# A lower bound from separate bonds, with squares for the couplings between them: 6 electrons in 5 orbitals of sulfine

Sulfine (CH₂OS, SMILES C=S=O). Bond lengths in Å: C–S 1.63; S–O 1.46; C–H5 1.07. We keep 6 electrons in 5 atom-centred combinations of RHF/def2-SVP orbitals, and freeze the other 26. They are 1 = sp(C→H5), 2 = s(H5), 3 = p(O), 4 = p(C), 5 = p(S). Only the Coulomb integrals (pp|qq) and the larger exchange integrals (pq|pq) are kept, and the mean field of the others is included in h.

H = Σ h_pq E_pq + ½ Σ (pq|rs) (E_pq E_rs − δ_qr E_ps), where E_pq = a†_p↑ a_q↑ + a†_p↓ a_q↓. It is defined by these rounded integrals, in units of 5 millihartree, with h_pq = h_qp and (pq|rs) = (qp|rs) = (rs|pq). Any others are zero.
h11 = −471, h22 = −371, h33 = −413, h44 = −429, h55 = −384, h12 = −83, h34 = 5, h35 = −26, h45 = −22
(11|11) = 163, (11|22) = 102, (11|33) = 41, (11|44) = 118, (11|55) = 55, (22|22) = 161, (22|33) = 37, (22|44) = 74, (22|55) = 41, (33|33) = 151, (33|44) = 41, (33|55) = 63, (44|44) = 116, (44|55) = 58, (55|55) = 100
(14|14) = 13

Proved bounds are rounded outwards, the gaps between them come from the printed numbers, and a number after “at most” is rounded up. Means, estimates and other approximate numbers below are rounded one at a time, so a list of them can miss its exact total in the last digit, and one that shows as zero may just be small. The bounds and gains that are used to compare choices come from unrounded coefficients, so a proof with rounded ones can differ from them. Choices that are combined are tuned again together, so their gains do not simply add.

The aim is to bound the lowest energy E of 6 electrons from below, while solving nothing larger than two orbitals. Write E12 for E_pq with p = 1 and q = 2, n1 = E11, T12 = E12 + E21, d1 = n1 (n1 − 1)/2 for double occupation, and |X|² = X†X.

An exchange integral K = (pq|pq) contributes −½ K n_p n_q − 2K S_p·S_q + K P_pq to H, where S_p is the spin in orbital p and P_pq = (E_pq² + E_qp²)/2 moves a pair. Between fragments, count its first term as part of the Coulomb repulsion.

## Choosing the fragments

Keep together pairs of orbitals that form bonds in the Hartree–Fock state, and give each fragment the number of electrons that it has there, rounded:
A: orbitals 1 and 2, joined by h12 = −83, with two electrons
B: orbital 3, with two electrons
C: orbitals 4 and 5, joined by h45 = −22, with two electrons
Solving each bond in the mean field of the rest gives occupations near m = (1.2, 0.8, 2, 0.9, 1.1). The potential that these put on each orbital from the other fragments is (242.85, 185.7, 185, 275, 224.8). Measure each fragment's excess of electrons Q, and each bond's dipole D, from them:
QA = n1 + n2 − 2, QB = n3 − 2, QC = n4 + n5 − 2
DA = (n1 − n2)/2 − 0.2, DC = (n4 − n5)/2 + 0.1

Then, with the mean field's double counting as the constant,
H = −652.38 + HA + HB + HC + W + 5 T34 − 26 T35 − 26 S1·S4 + 13 P14
HA = −228.15 n1 − 185.3 n2 + 163 d1 + 161 d2 + 102 n1 n2 − 83 T12
HB = −228 n3 + 151 d3
HC = −154 n4 − 159.2 n5 + 116 d4 + 100 d5 + 58 n4 n5 − 22 T45
W = 39 QA QB + 70.375 QA QC + 44.75 QA DC + 52 QB QC + 4 QB DA − 22 QB DC + 25.75 QC DA + 23.5 DA DC

## A trial state

Each bond's lowest singlet comes from a 3 × 3 matrix. With the electrons created in the order of their orbitals, up before down, the fragments' states are close to
φA = 50|20⟩ + 48|↑↓⟩ − 48|↓↑⟩ + 33|02⟩, with ⟨HA⟩ ≈ −453.75 and ⟨DA²⟩ ≈ 0.41
φB = |2⟩, with ⟨HB⟩ ≈ −305.00
φC = 25|20⟩ + 50|↑↓⟩ − 50|↓↑⟩ + 35|02⟩, with ⟨HC⟩ ≈ −281.39 and ⟨DC²⟩ ≈ 0.26
From the unrounded means, their product Φ has an energy of about −1692.53. Mixing in a little of what the couplings do to it, in amounts that are tuned numerically with the whole of H, gives
ψ = (1 − 0.07 DA DC − 0.07 E43 + 0.51 E53) Φ
and summing exactly over its determinants shows that E ≤ −1710.08.

## A first bound

Each T lies between −2 and 2, so the hops between fragments contribute at least −62. Each P_pq − 2 S_p·S_q is at least −1, as its two parts act on different occupations, so the exchange contributes at least −13. W has only cross terms, and since 2xy ≥ −x² − y², it becomes a sum of squares once enough of each Q² and D² is added. What is added is subtracted from that fragment's Hamiltonian. The amounts are tuned numerically. A Q² costs nothing so long as the fragment still prefers its own number of electrons, but a D² costs its mean value, so the tuning keeps those small.

Completing squares exactly, with the last Q eliminated, confirms that
W + 97.6 QA² + 16.4 QB² + 43.4 QC² + 16.9 DA² + 24.4 DC² ≥ 0.
Subtract from each fragment's Hamiltonian all the terms that were added for it to complete squares, and also μQ, with μ = −33, which changes nothing as the Q add up to zero. Its lowest levels with each number of electrons, rounded down, are then these.

| fragment | 0 | 1 | 2 | 3 | 4 |
| --- | --- | --- | --- | --- | --- |
| A | −457.08 | −427.17 | −460.80 | −408.41 | −419.98 |
| B | −131.60 | −277.40 | −305.00 | none | none |
| C | −239.85 | −261.35 | −288.90 | −286.01 | −286.25 |

Adding the lowest of each gives E ≥ −652.38 − 62 − 13 − 460.8 − 305 − 288.9 = −1782.08.

The lower bound is at most 72.00 below the upper bound. Evaluating each nonnegative part in ψ shows where that slack lies.

| part | slack |
| --- | --- |
| the bound on the hops | 37.01 |
| the bound on the exchange | 13.00 |
| the quadratic form | 13.70 |
| fragment A, above its lowest level | 0.22 |
| fragment B, above its lowest level | 6.45 |
| fragment C, above its lowest level | 1.62 |

## What to improve

The couplings lower the energy from Φ to ψ by only about 17.55, as they act at second order, while this bound pays for them at first order. The cure is to use squares whose large part gives zero on Φ.

For the hops, it may help to use each bond's bonding and antibonding orbitals, which are nearly full and nearly empty unless the bond is stretched. Name them after the bond, with a star for antibonding. Before normalizing, simple ones are
A = (4, 3) and A* = (3, −4) on orbitals 1 and 2, with ⟨nA*⟩ ≈ 0.02 in φA
C = (1, 1) and C* = (1, −1) on orbitals 4 and 5, with ⟨nC*⟩ ≈ 0.12 in φC
Between the normalized orbitals, the hops are
−(21/√2) T(3, C) + (31/√2) T(3, C*)

With the best coefficients, better squares would gain this much (computed, not proved).

| better squares for | gain |
| --- | --- |
| the hops as they stand | 39.46 |
| the hops in terms of bonding and antibonding orbitals | 34.52 |
| the exchange | 9.69 |
| the dipoles | 13.48 |

Combined with the exchange and the dipoles, the two ways of treating the hops would gain about 62.34 and 55.98 in all, when tuned together. Treat the hops as they stand, the exchange and the dipoles.

Besides rounding, two things can make a proof fall short: its tuning leaves safety margins, and it doesn't split a coupling between two fragments if either unrounded part would be under a fifth of it.

## Squares for the charge transfer

Let [Q > 0] and [Q < 0] project on too many and too few electrons in the fragment of orbital p. Removing an electron from p either starts from Q > 0 or ends at Q < 0, so, summing over spin,
|α a_p [Q > 0] + τ a_q|²/α + |α′ a_p† [Q < 0] − τ a_q†|²/α′ = τ T_pq + α n_p [Q > 0] + (τ²/α) n_q + α′ (2 − n_p) [Q < 0] + (τ²/α′)(2 − n_q).
The terms with α and α′ act only on ionized fragments, whose levels have room to come down. A hop's coefficient can be split into a part τ for each of its ends, to use the room in both fragments. With tuned values, and rounding up,
5 T34 + 5.57(2 − n3) [QB < 0] + 4.49(2 − n4) ≥ 0
−26 T35 + 35.3(2 − n3) [QB < 0] + 19.16(2 − n5) ≥ 0

## Squares for the exchange

The spin S_p of one orbital in a bond turns the bond's singlet into its triplet. So does the anti-Hermitian spin current S_pq − S_qp, where S_pq = ½ a_p† σ a_q with σ the Pauli matrices. A combination Y of the two annihilates the singlet if, apart from its sign, the current's coefficient is the covalent amplitude divided by the sum of the ionic ones. Rounding that gives
Y1 = S1 − 0.58(S12 − S21)

For a spin S_r in another fragment, summing over components, |α Y_p + ½ τ S_r|²/α = τ S_p·S_r + α |Y_p|² + (τ²/4α) S_r², and α can grow until an excited level of p's fragment comes down to its ground state. With tuned values, and rounding up,
−26 S1·S4 + 97|Y1|² + 1.75 S4² ≥ 0

Removing a pair from orbital p, with b_p = a_p↓ a_p↑, either starts from Q > 0 in its fragment or ends at Q < −1. With brackets for the projectors on these, and e_p = 1 − n_p + d_p for an empty orbital, the squares |α b_p [Q > 0] + τ b_q|²/α + |α′ b_p† [Q < −1] + τ b_q†|²/α′ give, after rounding up,
13 P14 + 85 d1 [QA > 0] + 1.99 d4 + 196 e1 [QA < −1] + 0.87 e4 ≥ 0

## Squares for the dispersion

Give half of each product of two dipoles to each of its bonds. The terms of W with a dipole are then Σ D V, where the fields are
VA = 4 QB + 25.75 QC + 11.75 DC
VC = 44.75 QA − 22 QB + 11.75 DA
D doesn't vanish on a bond's state φ, but the anti-Hermitian current E_pq − E_qp excites φ in nearly the same way. So R = D + y (E_pq − E_qp) nearly annihilates it, when y minimizes the length of Rφ:
RA = DA − 0.42(E12 − E21), with ⟨|RA|²⟩ ≈ 0.002 in φA
RC = DC − 0.3(E45 − E54), with ⟨|RC|²⟩ ≈ 0.002 in φC
The current drops out of the cross term of the square w |R + V/2w|² = w |R|² + D V + V²/4w, because it commutes with V. That replaces D V by −V²/4w, a polarization energy, and subtracts w |R|² from the bond's Hamiltonian. So w can grow until that brings one of the bond's other levels down to φ. Tuning all the coefficients together gives w = 82.1 for A and w = 38 for C. What is left of W is its terms with two Q, which we call W′.

## The improved bound

Completing squares exactly, with the last Q eliminated, confirms that
W′ − VA²/328.4 − VC²/152 + 57.2 QA² + 23.8 QB² + 35 QC² + 3.1 DA² + 1.4 DC² ≥ 0.
Subtract from each fragment's Hamiltonian all the terms that were added for it to complete squares, and also μQ, with μ = −12, which changes nothing as the Q add up to zero. Its lowest levels with each number of electrons, rounded down, are then these.

| fragment | 0 | 1 | 2 | 3 | 4 |
| --- | --- | --- | --- | --- | --- |
| A | −452.21 | −417.22 | −455.34 | −453.34 | −388.11 |
| B | −200.94 | −304.67 | −305.00 | none | none |
| C | −212.57 | −267.67 | −307.67 | −306.59 | −296.79 |

Adding the lowest of each gives E ≥ −652.38 − 455.34 − 305 − 307.67 = −1720.39.

The lower bound is at most 10.31 below the upper bound. Evaluating each nonnegative part in ψ shows where that slack lies.

| part | slack |
| --- | --- |
| the squares for T34 | 1.82 |
| the squares for T35 | 1.81 |
| the squares for S1·S4 | 0.97 |
| the squares for P14 | 0.38 |
| the square with RA | 0.31 |
| the square with RC | 0.65 |
| the quadratic form | 1.73 |
| fragment A, above its lowest level | 0.22 |
| fragment B, above its lowest level | 0.08 |
| fragment C, above its lowest level | 2.36 |
| rounding of the total and of the rows above | −0.02 |

## Result

So −1720.39 ≤ E ≤ −1710.08 is proved for this Hamiltonian. The window is 10.31 wide (about 52 millihartree). Diagonalizing in floating point gives E ≈ −1711.81, which isn't part of the proof.

# The same method for two C–H σ bonds of methyl hypochlorite with its C–H6 bond stretched to 2.20 Å

Methyl hypochlorite (CH₃ClO, SMILES COCl), with its C–H6 bond stretched from 1.09 to 2.20 Å. Bond lengths in Å: C–H4 1.09. We keep 4 electrons in 4 atom-centred combinations of RHF/6-31G* orbitals, and freeze the other 30. They are 1 = sp(C→H4), 2 = s(H4), 3 = sp(C→H6), 4 = s(H6). Only the Coulomb integrals (pp|qq) and the larger exchange integrals (pq|pq) are kept, and the mean field of the others is included in h.

H = Σ h_pq E_pq + ½ Σ (pq|rs) (E_pq E_rs − δ_qr E_ps), where E_pq = a†_p↑ a_q↑ + a†_p↓ a_q↓. It is defined by these rounded integrals, in units of 5 millihartree, with h_pq = h_qp and (pq|rs) = (qp|rs) = (rs|pq). Any others are zero.
h11 = −369, h22 = −288, h33 = −329, h44 = −239, h12 = −82, h13 = −13, h14 = −2, h23 = 6, h24 = −4, h34 = −19
(11|11) = 165, (11|22) = 100, (11|33) = 116, (11|44) = 47, (22|22) = 163, (22|33) = 70, (22|44) = 37, (33|33) = 124, (33|44) = 57, (44|44) = 124
(13|13) = 12

The aim is to bound the lowest energy E of 4 electrons from below, while solving nothing larger than two orbitals.

## Choosing the fragments

Keep together pairs of orbitals that form bonds in the Hartree–Fock state, and give each fragment the number of electrons that it has there, rounded:
A: orbitals 1 and 2, joined by h12 = −82, with two electrons
B: orbitals 3 and 4, joined by h34 = −19, with two electrons
Solving each bond in the mean field of the rest gives occupations near m = (1.1, 0.9, 1, 1). The potential that these put on each orbital from the other fragments is (157, 107, 184, 85). Measure each fragment's excess of electrons Q, and each bond's dipole D, from them:
QA = n1 + n2 − 2, QB = n3 + n4 − 2
DA = (n1 − n2)/2 − 0.1, DB = (n3 − n4)/2

Then, with the mean field's double counting as the constant,
H = −269 + HA + HB + W − 13 T13 − 2 T14 + 6 T23 − 4 T24 − 24 S1·S3 + 12 P13
HA = −212 n1 − 181 n2 + 165 d1 + 163 d2 + 100 n1 n2 − 82 T12
HB = −145 n3 − 154 n4 + 124 d3 + 124 d4 + 57 n3 n4 − 19 T34
W = 66 QA QB + 48 QA DB + 25 QB DA + 30 DA DB

## A trial state

Each bond's lowest singlet comes from a 3 × 3 matrix. With the electrons created in the order of their orbitals, up before down, the fragments' states are close to
φA = 48|20⟩ + 50|↑↓⟩ − 50|↓↑⟩ + 35|02⟩, with ⟨HA⟩ ≈ −429.91 and ⟨DA²⟩ ≈ 0.40
φB = 20|20⟩ + 50|↑↓⟩ − 50|↓↑⟩ + 25|02⟩, with ⟨HB⟩ ≈ −259.32 and ⟨DB²⟩ ≈ 0.17
From the unrounded means, their product Φ has an energy of about −958.26. Mixing in a little of what the couplings do to it, in amounts that are tuned numerically with the whole of H, gives
ψ = (1 − 0.08 DA DB + 0.08 E13 − 0.05 E23 + 0.02 E24 + 0.04 E31 + 0.02 E42) Φ
and summing exactly over its determinants shows that E ≤ −959.54.

## A first bound

Each T lies between −2 and 2, so the hops between fragments contribute at least −50. Each P_pq − 2 S_p·S_q is at least −1, as its two parts act on different occupations, so the exchange contributes at least −12.

Completing squares exactly, with the last Q eliminated, confirms that
W + 96.7 QA² + 47.2 QB² + 17.7 DA² + 30.2 DB² ≥ 0.
Subtract from each fragment's Hamiltonian all the terms that were added for it to complete squares, and also μQ, with μ = −24, which changes nothing as the Q add up to zero. Its lowest levels with each number of electrons, rounded down, are then these.

| fragment | 0 | 1 | 2 | 3 | 4 |
| --- | --- | --- | --- | --- | --- |
| A | −434.98 | −404.95 | −437.25 | −385.79 | −396.98 |
| B | −236.80 | −247.78 | −266.20 | −260.78 | −262.80 |

Adding the lowest of each gives E ≥ −269 − 50 − 12 − 437.25 − 266.2 = −1034.45.

The lower bound is at most 74.91 below the upper bound.

| part | slack |
| --- | --- |
| the bound on the hops | 48.05 |
| the bound on the exchange | 12.03 |
| the quadratic form | 12.22 |
| fragment A, above its lowest level | 0.70 |
| fragment B, above its lowest level | 1.91 |

## What to improve

The couplings lower the energy from Φ to ψ by only about 1.28, as they act at second order, while this bound pays for them at first order.

For the hops, it may help to use each bond's bonding and antibonding orbitals, which are nearly full and nearly empty unless the bond is stretched. Before normalizing, simple ones are
A = (1, 1) and A* = (1, −1) on orbitals 1 and 2, with ⟨nA*⟩ ≈ 0.03 in φA
B = (1, 1) and B* = (1, −1) on orbitals 3 and 4, with ⟨nB*⟩ ≈ 0.25 in φB
Between the normalized orbitals, the hops are
−6.5 T(A, B) − 0.5 T(A, B*) − 8.5 T(A*, B) − 10.5 T(A*, B*)

With the best coefficients, better squares would gain this much (computed, not proved).

| better squares for | gain |
| --- | --- |
| the hops as they stand | 23.61 |
| the hops in terms of bonding and antibonding orbitals | 43.19 |
| the exchange | 9.27 |
| the dipoles | 12.76 |

Combined with the exchange and the dipoles, the two ways of treating the hops would gain about 50.34 and 65.12 in all, when tuned together. Treat the hops in terms of bonding and antibonding orbitals, the exchange and the dipoles.

## Squares for the hops that Pauli's principle blocks

A hop τ T between two nearly full orbitals p and q can hardly act. Summing over spin, |α a_p† − τ a_q†|²/α = τ T_pq + α (2 − n_p) + (τ²/α)(2 − n_q), in which both new terms nearly vanish on Φ. Between two nearly empty orbitals, use |α a_p + τ a_q|²/α in the same way. With α tuned, and rounding up,
−6.5 T(A, B) + 13.7(2 − nA) + 3.09(2 − nB) ≥ 0
−10.5 T(A*, B*) + 23.4 nA* + 4.72 nB* ≥ 0

Bond B doesn't fit that premise well: 2 − nB and nB* both have a mean of about 0.25 in Φ, so its terms don't nearly vanish, and its squares, though still valid, can leave more slack.

## Squares for the charge transfer

With tuned values, and rounding up,
−0.5 T(A, B*) + 3.5 nB* [QB > 0] + 0.08 nA + 0.87(2 − nB*) [QB < 0] + 0.29(2 − nA) ≥ 0
−6 T(A*, B) + 42 nA* [QA > 0] + 0.86 nB + 16(2 − nA*) [QA < 0] + 2.25(2 − nB) ≥ 0
−2.5 T(A*, B) + 2.8 nB [QB > 0] + 2.24 nA* + 15(2 − nB) [QB < 0] + 0.42(2 − nA*) ≥ 0

## Squares for the exchange

The spin S_p of one orbital in a bond turns the bond's singlet into its triplet. So does the anti-Hermitian spin current S_pq − S_qp, where S_pq = ½ a_p† σ a_q with σ the Pauli matrices. A combination Y of the two annihilates the singlet if, apart from its sign, the current's coefficient is the covalent amplitude divided by the sum of the ionic ones. Rounding that gives
Y1 = S1 − 0.6(S12 − S21)

With tuned values, and rounding up,
−24 S1·S3 + 52|Y1|² + 2.77 S3² ≥ 0

Removing a pair from orbital p, with b_p = a_p↓ a_p↑, either starts from Q > 0 in its fragment or ends at Q < −1. With brackets for the projectors on these, and e_p = 1 − n_p + d_p for an empty orbital, the squares |α b_p [Q > 0] + τ b_q|²/α + |α′ b_p† [Q < −1] + τ b_q†|²/α′ give
12 P13 + 19.1 d1 [QA > 0] + 7.54 d3 + 87 e1 [QA < −1] + 1.66 e3 ≥ 0

## Squares for the dispersion

The terms of W with a dipole are then Σ D V, where the fields are
VA = 25 QB + 15 DB
VB = 48 QA + 15 DA
D doesn't vanish on a bond's state φ, but the anti-Hermitian current E_pq − E_qp excites φ in nearly the same way. So R = D + y (E_pq − E_qp) nearly annihilates it, when y minimizes the length of Rφ:
RA = DA − 0.41(E12 − E21), with ⟨|RA|²⟩ ≈ 0.001 in φA
RB = DB − 0.22(E34 − E43), with ⟨|RB|²⟩ ≈ 0.003 in φB
Tuning all the coefficients together gives w = 41.9 for A and w = 48.6 for B.

## The improved bound

Completing squares exactly, with the last Q eliminated, confirms that
W′ − VA²/167.6 − VB²/194.4 + 58.5 QA² + 34.8 QB² + 2.8 DA² + 3 DB² ≥ 0.
Subtract from each fragment's Hamiltonian all the terms that were added for it to complete squares, and also μQ, with μ = −24, which changes nothing as the Q add up to zero. Its lowest levels with each number of electrons, rounded down, are then these.

| fragment | 0 | 1 | 2 | 3 | 4 |
| --- | --- | --- | --- | --- | --- |
| A | −430.27 | −432.39 | −433.56 | −431.41 | −398.99 |
| B | −231.28 | −265.48 | −266.87 | −265.65 | −244.50 |

Adding the lowest of each gives E ≥ −269 − 433.56 − 266.87 = −969.43.

The lower bound is at most 9.89 below the upper bound.

| part | slack |
| --- | --- |
| the squares for T(A, B) | 1.16 |
| the squares for T(A, B*) | 0.16 |
| the squares for T(A*, B) | 1.85 |
| the squares for T(A*, B*) | 1.60 |
| the squares for S1·S3 | 1.76 |
| the squares for P13 | 0.77 |
| the square with RA | 0.18 |
| the square with RB | 0.44 |
| the quadratic form | 1.00 |
| fragment A, above its lowest level | 0.47 |
| fragment B, above its lowest level | 0.50 |

## Result

So −969.43 ≤ E ≤ −959.54 is proved for this Hamiltonian. The window is 9.89 wide (about 49 millihartree). Diagonalizing in floating point gives E ≈ −959.84, which isn't part of the proof.